A strict-correlation bound on the ground state of four electrons hopping on 10 sites of a face-centred cubic lattice

A finite lattice model has four spin-½ electrons, at most two per site. With coordinates in units of 1/√2, the sites are A (1,1,0), B (3,1,0), C (2,2,0), D (3,0,1), E (2,1,1), F (4,1,1), G (1,2,1), H (3,2,1), J (2,0,2), K (0,2,2). The Coulomb pair energy 60/r is rounded to w = 60, 42, 35, 30, 27, 23, 20 at squared distances r² = 1, 2, 3, 4, 5, 7, 9. A pair on one site has w = 180. A trap 6r² around E gives the rounded site energies v = A 6, B 6, C 6, D 6, E 0, F 12, G 6, H 6, J 6, K 18. With n_i counting the particles on site i, the Hamiltonian is Ĥ = T + Σ v_i n_i + W, where W is the total repulsion and T hops with amplitude −t = −3 along the bonds AC, AE, AG, BC, BD, BE, BF, BH, CE, CG, CH, DE, DF, DJ, EG, EH, EJ, FH, GK. E₀ is its lowest eigenvalue.

Bounds are rounded outwards (lower ones down, upper ones up). Gaps come from the printed numbers.

The pair energies are
    A   B   C   D   E   F   G   H   J   K
A 180  42  60  35  60  27  60  35  35  35
B     180  60  60  60  60  35  60  35  23
C         180  35  60  35  60  60  30  30
D             180  60  60  30  42  60  23
E                 180  42  60  60  60  35
F                     180  27  60  35  20
G                         180  42  35  60
H                             180  35  27
J                                 180  30
K                                     180

Upper bounds. Without hopping, the best configuration (list of occupied sites) is CFJK, with repulsion 35 + 30 + 30 + 35 + 20 + 30 = 180 and site energy 42, so E₀ ≤ 222. A trial vector from diagonalizing 2025 states of least |S_z| gives E₀ ≤ 215.24, with ⟨n⟩ = A 0.38, B 0.06, C 0.56, D 0.05, E 0.03, F 0.88, G 0.03, H 0.06, J 0.96, K 0.99. Gaps are relative to the 6.76 that hopping gains.

Lower bounds. For any potential u, Ĥ = (T + Σ (v_i + u_i) n_i) + (W − Σ u_i n_i). The first part describes free fermions, and is at least the sum of its lowest filled levels, which are rounded down here. The second is classical, and is at least its minimum over the 615 configurations.
1. Take u = 0. The filled levels sum to −2·9.00 + 2·0.78 = −16.44. The classical minimum is 180, at CFJK. So E₀ ≥ 163.56 (gap 764%).
2. Take u = −v, which leaves bare hopping. The filled levels sum to −2·13.25 − 2·6.13 = −38.76. The classical minimum is 180 + 42 = 222, at CFJK. So E₀ ≥ 183.24 (gap 473%).
3. Take the mean field of the trial occupations, Σ_{j≠i} w_ij ⟨n_j⟩ + 90⟨n_i⟩, rounded and shifted: u = (0, 4, 5, 9, 30, 5, 14, 4, 17, 3). The filled levels sum to 2·0.19 + 2·4.96 = 10.30. The classical minimum is 180 − 30 = 150, at CFJK. So E₀ ≥ 160.30 (gap 813%).
4. Maximize over u, which is Kohn–Sham theory with the strictly correlated functional, and round: u = (15.5, 29.5, 17, 20, 53, 8, 33.5, 19, 12.5, 0). The filled levels sum to 2·14.31 + 2·17.19 = 63.00. The classical minimum is 200 − 57.5 = 142.5, at ABJK (tied with ADHK, AEFK, BGJK and CFJK). So E₀ ≥ 205.50 (gap 144%).

Before u is rounded, mixtures of the free ground states and of the classical minima share one density, A 0.39, B 0.13, C 0.52, D 0.30, E 0.06, F 0.57, G 0.09, H 0.30, J 0.65, K 1.00 (uncertified; rounding makes them total 4.01). The determinant of the filled levels is itself a trial state, with energy at most 306.2, which is worse than not hopping at all. The gap of 9.74 has two sources: the trial vector lies 6.45 above step 4's sum of levels and 3.29 above its classical minimum. Eight of the vector's likeliest configurations are
configuration | repulsion W | Σu | W − Σu above its minimum | probability
CFJK | 35 + 30 + 30 + 35 + 20 + 30 = 180 | 37.5 | 0 | 0.495
AFJK | 27 + 35 + 35 + 35 + 20 + 30 = 182 | 36 | 3.5 | 0.290
AHJK | 35 + 35 + 35 + 35 + 27 + 30 = 197 | 47 | 7.5 | 0.030
ABJK | 42 + 35 + 35 + 35 + 23 + 30 = 200 | 57.5 | 0 | 0.025
BCJK | 60 + 35 + 23 + 30 + 30 + 30 = 208 | 59 | 6.5 | 0.018
FGJK | 27 + 35 + 20 + 35 + 60 + 30 = 207 | 54 | 10.5 | 0.018
EFJK | 42 + 60 + 35 + 35 + 20 + 30 = 222 | 73.5 | 6 | 0.014
CHJK | 60 + 30 + 30 + 35 + 27 + 30 = 212 | 48.5 | 21 | 0.012

Changing the hopping, with u optimized anew and each gap relative to that hopping's gain:
t | E₀ ≥, with u = 0 | E₀ ≥, best u | E₀ ≤ | gap
1 | 185.7 | 219.45 | 221.14 | 197%
3 | 163.5 | 205.50 | 215.24 | 144%
10 | 75.0 | 133.72 | 164.57 | 54%
30 | −182.6 | −111.80 | −56.54 | 20%
100 | −1086.2 | −1006.84 | −939.25 | 5.8%